Anticommutation bounds for the XY model on a tube of 3 stacked triangles

With Pauli matrices X, Y, Z on 9 sites, H is the sum of
4XᵢXⱼ + YᵢYⱼ on i–j = 1–2, 1–3, 1–4, 2–3, 2–5, 3–6, 4–5, 4–6, 4–7, 5–6, 5–8, 6–9, 7–8, 7–9, 8–9
Bound its lowest eigenvalue E₀.

Bounds, including those on the stars' eigenvalues, are rounded outwards (lower ones down, upper ones up). Percentages come from the printed bounds.

The 30 terms alone give E₀ ≥ −15×4 − 15×1 = −75. If strings P anticommute in pairs, (Σ cP)² = Σ c². Split H into such groups, and add up their minima:
  4X₁X₂ + Y₂Y₃ ≥ −√17
  Y₁Y₂ + 4X₂X₃ ≥ −√17
  4X₁X₃ + Y₁Y₄ ≥ −√17
  Y₁Y₃ + 4X₃X₆ ≥ −√17
  4X₁X₄ + Y₄Y₇ ≥ −√17
  4X₂X₅ + Y₅Y₈ ≥ −√17
  Y₂Y₅ + 4X₅X₈ ≥ −√17
  Y₃Y₆ + 4X₅X₆ ≥ −√17
  4X₄X₅ + Y₄Y₆ ≥ −√17
  Y₄Y₅ + 4X₄X₇ ≥ −√17
  4X₄X₆ + Y₅Y₆ ≥ −√17
  4X₆X₉ + Y₇Y₉ ≥ −√17
  Y₆Y₉ + 4X₇X₉ ≥ −√17
  4X₇X₈ + Y₈Y₉ ≥ −√17
  Y₇Y₈ + 4X₈X₉ ≥ −√17
So E₀ ≥ −15×√17 ≥ −61.847.

Or split H into stars, each with half of each of one site's bonds. Their lowest eigenvalues are at least −6.106 for {1,2,3,7,8,9} and −8.085 for {4,5,6}, so E₀ ≥ −60.891.

From above, take a stabilizer state with X₁X₂ = X₁X₄ = X₂X₃ = X₂X₅ = X₃X₆ = X₄X₇ = X₅X₈ = X₆X₉ = −1. Then X₄X₅ = X₁X₂·X₁X₄·X₂X₅ = −1, X₅X₆ = X₂X₃·X₂X₅·X₃X₆ = −1, X₇X₈ = X₁X₂·X₁X₄·X₂X₅·X₄X₇·X₅X₈ = −1, X₈X₉ = X₂X₃·X₂X₅·X₃X₆·X₅X₈·X₆X₉ = −1, X₁X₃ = X₁X₂·X₂X₃ = +1 (frustrated), X₄X₆ = X₁X₂·X₁X₄·X₂X₃·X₃X₆ = +1 (frustrated) and X₇X₉ = X₁X₂·X₁X₄·X₂X₃·X₃X₆·X₄X₇·X₆X₉ = +1 (frustrated). The other 15 terms average 0, as each anticommutes with one of these (Y₁Y₂ with X₁X₄, Y₁Y₃ with X₁X₂, Y₁Y₄ with X₁X₂, Y₂Y₃ with X₁X₂, Y₂Y₅ with X₁X₂, Y₃Y₆ with X₂X₃, Y₄Y₅ with X₁X₄, Y₄Y₆ with X₁X₄, …). So E₀ ≤ −12×4 + 3×4 = −36.

Diagonalization certifies −36.99806 ≤ E₀ ≤ −36.99805. Relative to that upper bound, the groups are 67% off, the stars 65% and the stabilizer state 2.7%. A moment bound minimizes ⟨H⟩ requiring only ⟨O†O⟩ ≥ 0, for O in the span of 1 and:
  the 27 single Paulis (18 moments after symmetry): E₀ ≥ −52.501, 42% off
  the 30 terms, knowing only which anticommute (Lovász): E₀ ≥ −61.847, 67% off
  the terms, with their true products (47 moments): E₀ ≥ −38.406, 3.8% off
  + all strings on a site or bond (162 moments, 0.2 s): E₀ ≥ −37.712, 1.9% off
  + products of touching terms (290 moments, 0.7 s): E₀ ≥ −37.088, 0.24% off
  + products of any two terms (698 moments, 24 s): E₀ ≥ −37.0013, 0.0088% off

Uncertified means of each type of term:
term | Lovász | last relaxation | a ground state
XX | −0.970 | −0.582 | −0.583
YY | −0.243 | −0.137 | −0.136